Three different atoms in a one-dimensional trap

Atoms A, B and C of masses 6, 3 and 4 move on a continuous line, each in a harmonic trap with ħ = ω = 1. Pairs repel by gδ(x − x′), with g(AB) = 2, g(AC) = 0.5 and g(BC) = 0.5. E is the lowest level of even parity of the internal motion, without the centre of mass's ½.

Bounds are rounded outwards (lower ones down, upper ones up). Gaps come from the printed numbers.

In mass-scaled coordinates this is a plane oscillator, where a pair of reduced mass μ makes a δ line of strength γ = g√μ: 2√2 = 2.8284 for AB, 0.5√(12/5) = 0.77460 for AC and 0.5√(12/7) = 0.65465 for BC. Each ordering fills a wedge of angle φ, with cos²φ = 2 × (12/5)/6² = 2/15 (68.58°) for BAC, cos²φ = 2 × (12/7)/3² = 8/21 (51.89°) for ABC and cos²φ = (12/5) × (12/7)/4² = 9/35 (59.53°) for ACB. Free levels are 1, 3, 3, 3, 5, 5, 5, 5, …, and hard cores on all three pairs give 1 + 180°/68.58° in BAC, so 1 ≤ E ≤ 3.625.

In the free state with (0, 0) quanta along and across AB, √π V = 2.8284 + 0.77460 + 0.65465 ≈ 4.258, so first order estimates 1 + 4.258/√π = 3.402.

Weinstein weakens each line by letting it act on only n Hermite modes. With G their free resolvent, each negative eigenvalue of 1/γ + G(ε) is a level lifted above ε. Take ε = 2.06 and the mode exp(−x²/2), which leaves 1.56 for the motion across. On one line G = Γ(−0.53)/2Γ(−0.03) = 0.052375. Between lines √π G = Σⱼ C(2j, j) 4⁻ʲ cos²ʲφ/(2j + 1 − ε):
AB and AC: −1/1.06 + (1/15)/0.94 + (1/150)/2.94 + (1/1350)/4.94 + 8.64×10⁻⁵/6.94 + …, so the whole series gives G = −0.490869
AB and BC: −1/1.06 + (4/21)/0.94 + (8/147)/2.94 + (160/9261)/4.94 + (160/27783)/6.94 + …, so G = −0.404870
AC and BC: −1/1.06 + (9/70)/0.94 + (243/9800)/2.94 + 0.00531/4.94 + 0.00120/6.94 + …, so G = −0.449601.
On AB, AC and BC, 1/γ + G = [[0.353553 + 0.052375, −0.490869, −0.404870], [−0.490869, 1.290994 + 0.052375, −0.449601], [−0.404870, −0.449601, 1.527525 + 0.052375]], with eigenvalues −4.0×10⁻⁵, 1.40 and 1.93. Of one free level under 2.06, none can stay, so E ≥ 2.06. At 2.11, [[0.449, −0.465, −0.374], [−0.465, 1.386, −0.421], [−0.374, −0.421, 1.623]] lifts zero of one, too few.

Rayleigh–Ritz with polynomials in each wedge's polar coordinates gives upper bounds. Gaps are relative to the shift from 1, about 1.22.
n | trial functions | lower | upper | gap | time
1 | 7 | 2.06 | 2.24 | 15% | 0.10 s
2 | 19 | 2.204 | 2.225 | 1.7% | 0.13 s
4 | 61 | 2.2201 | 2.2242 | 0.34% | 0.16 s
8 | 127 | 2.2230 | 2.2241 | 0.090% | 0.22 s
16 | 271 | 2.22377 | 2.22410 | 0.027% | 0.42 s
32 | 433 | 2.22399 | 2.22410 | 0.0090% | 0.89 s
So 2.22399 ≤ E ≤ 2.22410. Eight modes give 1.596 without AB (whose trial ⟨V⟩ is 0.214), 1.883 without AC (whose trial ⟨V⟩ is 0.246) and 1.967 without BC (whose trial ⟨V⟩ is 0.183).

The same methods enclose the other low levels of this symmetry.
level | free | bounds (lower at n = 8) | all cores hard
second | 3 | [3.288975, 3.288976] | 1 + 180°/59.53° ≈ 4.024 in ACB
third | 3 | [3.728583, 3.728624] | 1 + 180°/51.89° ≈ 4.469 in ABC
fourth | 3 | [4.0821, 4.0847] | 3 + 180°/68.58° ≈ 5.625 in BAC
fifth | 5 | [5.227725, 5.227729] | 3 + 180°/59.53° ≈ 6.024 in ACB
sixth | 5 | [5.295193, 5.295197] | 1 + 360°/68.58° ≈ 6.249 in BAC

Scaling all couplings:
g(AB), g(AC), g(BC) | lower at n = 16 | upper
0.2, 0.05, 0.05 | 1.2197074 | 1.2197111
1, 0.25, 0.25 | 1.80939 | 1.80954
4, 1, 1 | 2.68387 | 2.68428
20, 5, 5 | 3.456971 | 3.457036